Which solvable potential comes closest to the Hulthén potential?

In the continuum in three dimensions, H = −½∇² + V(r) in atomic units, with V(r) = −0.1/(e^(0.1r) − 1). With n radial nodes, bound the levels (n = 0, ℓ = 1), (n = 0, ℓ = 2) and (n = 1, ℓ = 1) by pointwise comparison with solvable potentials. Errors, in brackets, are relative to the binding energy.

Bounds are rounded outwards (lower ones down, upper ones up); bounds on U − W may have an extra margin. Errors and the gap come from the printed numbers.

Let U be V plus the centrifugal term. If U − W ≥ c everywhere, min–max puts each level above c plus W's level, and U − W ≤ c puts it below. Each c is proved in interval arithmetic, for rounded parameters. Only some of the forms tried are listed. On each side the last is the best, leaving aside any that barely improves on a simpler one. Errors are measured from the middle of the node count's interval.

For n = 0, ℓ = 1, U = −0.1/(e^(0.1r) − 1) + 1/r², and a validated node count gives −0.079180 < E < −0.079179.
- The Kratzer form, W = ½[s(s − 1)/r² − b/r], has the level ½[−b²/(2n + 2s)²]. With s = 1.73 and b = 1.47: W = 0.63145/r² − 0.735/r and U − W ≥ 0, tightest at r ≈ 2.9 and ∞. Adding ½[−(1.47/3.46)²] ≈ −0.09025 gives E ≥ −0.0903 (14%).
- The Eckart form, W = ½[s(s − 1)α²/sinh²(αr) − bα coth(αr)], has the level ½[−b²/(2n + 2s)² − α²(n + s)²] if b > 2α(n + s)². With α = 0.051, s = 2 and b = 2: W = 0.002601/sinh²(0.051r) − 0.051 coth(0.051r) and U − W ≥ 0.050368, tightest at r = 0. Adding ½[−(2/4)² − 0.102²] ≈ −0.130202 gives E ≥ −0.07984 (0.83%).
- Coulomb, with s = 2 and b = 1.97: W = 1/r² − 0.985/r and U − W ≤ 0.04294, tightest at r ≈ 4.3. Adding ½[−(1.97/4)²] ≈ −0.121278 gives E ≤ −0.07833 (1.1%).
- Eckart, with α = 0.05, s = 2 and b = 2: W = 0.0025/sinh²(0.05r) − 0.05 coth(0.05r) and U − W ≤ 0.0513532, tightest at r = 0. Adding ½[−(2/4)² − 0.1²] ≈ −0.130000 gives E ≤ −0.07864 (0.68%).
- From above, the search found no gain from moving s away from 2 in the Coulomb form.
The gap is 1.5%. This is how far the two best curves lie from U:
r | 1.5 | 2.8 | 4.8 | 7.4 | 11
probability inside r | 2% | 15% | 51% | 85% | 98%
Eckart, below | 0.00055 | 0.00059 | 0.00065 | 0.00072 | 0.00080
Eckart, above | 0.00052 | 0.00052 | 0.00053 | 0.00054 | 0.00057

For n = 0, ℓ = 2, U = −0.1/(e^(0.1r) − 1) + 3/r², and a validated node count gives −0.014485 < E < −0.014484.
- Eckart, with α = 0.056, s = 3 and b = 2.03: W = 0.009408/sinh²(0.056r) − 0.05684 coth(0.056r) and U − W ≥ 0.056638, tightest at r ≈ 9.3. Adding ½[−(2.03/6)² − 0.168²] ≈ −0.071347 gives E ≥ −0.01471 (1.6%).
- Coulomb, with s = 3 and b = 1.85: W = 3/r² − 0.925/r and U − W ≤ 0.03431, tightest at r ≈ 9.7. Adding ½[−(1.85/6)²] ≈ −0.04753 gives E ≤ −0.0132 (8.9%).

For n = 1, ℓ = 1, U = −0.1/(e^(0.1r) − 1) + 1/r², and a validated node count gives −0.016054 < E < −0.016053.
- Eckart, with α = 0.052, s = 2 and b = 2.01: W = 0.002704/sinh²(0.052r) − 0.05226 coth(0.052r) and U − W ≥ 0.052053, tightest at r ≈ 9.3. Adding ½[−(2.01/6)² − 0.156²] ≈ −0.068281 gives E ≥ −0.01623 (1.1%).
- Coulomb, with s = 2 and b = 1.85: W = 1/r² − 0.925/r and U − W ≤ 0.03431, tightest at r ≈ 9.7. Adding ½[−(1.85/6)²] ≈ −0.04753 gives E ≤ −0.0132 (18%).
- Eckart, with α = 0.05, s = 2 and b = 2: W = 0.0025/sinh²(0.05r) − 0.05 coth(0.05r) and U − W ≤ 0.0513532, tightest at r = 0. Adding ½[−(2/6)² − 0.15²] ≈ −0.066806 gives E ≤ −0.01545 (3.8%).

By these comparisons, the step from (n = 1, ℓ = 1) up to (n = 0, ℓ = 2) is between 0.0007 and 0.0031, which proves their order.